Three-photon Rabi model with a Stark term and a Kerr term: fourth level of a sector

A doublet (σz = ±1, σ₊ = σ₋† = |↑⟩⟨↓|) couples to an untruncated oscillator a. In units of a's quantum,
H = a†a + 1.5σz + 0.25σz a†a + 0.1a†²a² + 0.05(a³ + a†³)(σ₊ + σ₋).
Enclose the fourth-lowest eigenvalue E among the states that H connects to |0,↑⟩ (no quanta).

Bounds are rounded outwards (lower ones down, upper ones up). Gaps and percentage errors come from the printed numbers.

a³σ₋ annihilates |0,↑⟩, and a†³σ₋ and a†³σ₊ alternately generate |0,↑⟩, |3,↓⟩, |6,↑⟩, |9,↓⟩, |12,↑⟩, …. In this chain d(n) = ⟨n|H|n⟩ and β(n) = ⟨n−1|H|n⟩², counting sites from 0.
|6j,↑⟩: d(2j) = 6j + 1.5 + 0.25(6j) + 0.1(6j)(6j−1) = 3.6j² + 6.9j + 1.5, β(2j) = 0.0025(6j)(6j−1)(6j−2).
|6j+3,↓⟩: d(2j+1) = (6j+3) − 1.5 − 0.25(6j+3) + 0.1(6j+3)(6j+2) = 3.6j² + 7.5j + 1.35, β(2j+1) = 0.0025(6j+3)(6j+2)(6j+1).
Thus d = 1.5, 1.35, 12, 12.45, 29.7, 30.75, 54.6, 56.25, … and β = 0, 0.015, 0.3, 1.26, 3.3, 6.825, 12.24, 19.95, ….

For any weight q > 0, a link can lower the energy by at most qψ(n)² + (β/q)ψ(n−1)², by a completed square. So H ≥ diag R, with R(n) = d(n) − q(n) − β(n+1)/q(n+1) and q(0) = 0. For the tail, q(2j) = 0.08(6j)(6j−1) and q(2j+1) = 0.08(6j+3)(6j+2) give
R(2j) = 3.6j² + 6.9j + 1.5 − 0.08(6j)(6j−1) − 0.03125(6j+1) = 0.72j² + 7.1925j + 1.46875,
R(2j+1) = 3.6j² + 7.5j + 1.35 − 0.08(6j+3)(6j+2) − 0.03125(6j+4) = 0.72j² + 4.9125j + 0.745.
Beyond site 6, R(n) ≥ R(7) = 21.9625 ≥ x = 13.262, so there the pivots of H − x, eliminated inwards by p(n) = d(n) − x − β(n+1)/p(n+1), are at least q(n). From q(7) = 33.6, rounding down:
p(6): 41.338 − 19.95/33.6 → 40.744
p(5): 17.488 − 12.24/40.744 → 17.187
p(4): 16.438 − 6.825/17.187 → 16.04
p(3): −0.812 − 3.3/16.04 → −1.018
p(2): −1.262 + 1.26/1.018 → −0.025
p(1): −11.912 + 0.3/0.025 → 0.088
p(0): −11.762 − 0.015/0.088 → −11.933
With three negative pivots, Sylvester's law of inertia allows at most three levels below x, so E ≥ 13.262.

Cutting the chain after site 6 can only raise each level (Ritz). At x = 13.264, rounding up:
p(6): 41.336 → 41.336
p(5): 17.486 − 12.24/41.336 → 17.19
p(4): 16.436 − 6.825/17.19 → 16.039
p(3): −0.814 − 3.3/16.039 → −1.019
p(2): −1.264 + 1.26/1.019 → −0.027
p(1): −11.914 + 0.3/0.027 → −0.802
p(0): −11.764 + 0.015/0.802 → −11.745
Four are negative, so E < 13.264.

Likewise, with more digits and enough sites to converge, for levels 1 to 5:
level | uncoupled | lower | upper
1 | 1.35 | 1.2594 | 1.2595
2 | 1.5 | 1.5621 | 1.5622
3 | 12 | 11.0216 | 11.0217
4 | 12.45 | 13.2625 | 13.2626
5 | 29.7 | 27.4847 | 27.4848
Levels 1 and 2 stay at least 0.302 apart.

Levels 3 to 5 have the mean spacing D ≈ 8.23. Each row is a separate certificate, whose pivots keep more digits than the worked ones.
last site kept | lower (pivots) | upper (chain cut there) | gap/D | time
3 | 13.20 | 13.38 | 0.022 | 7 ms
4 | 13.2624 | 13.2653 | 3.5e-4 | 5 ms
5 | 13.262524 | 13.262605 | 9.8e-6 | 4 ms
6 | 13.26255691 | 13.26255762 | 8.6e-8 | 5 ms
7 | 13.2625570642 | 13.2625570733 | 1.1e-9 | 6 ms

The uncertified eigenvector's largest weights are 54% on |9,↓⟩ and 45% on |6,↑⟩, with ⟨a†a⟩ ≈ 7.67 and ⟨σz⟩ ≈ −0.090. Second-order perturbation theory about site 3 gives 12.45 + 1.26/0.45 − 3.3/17.25 ≈ 15.059, which is too high by 22% of D.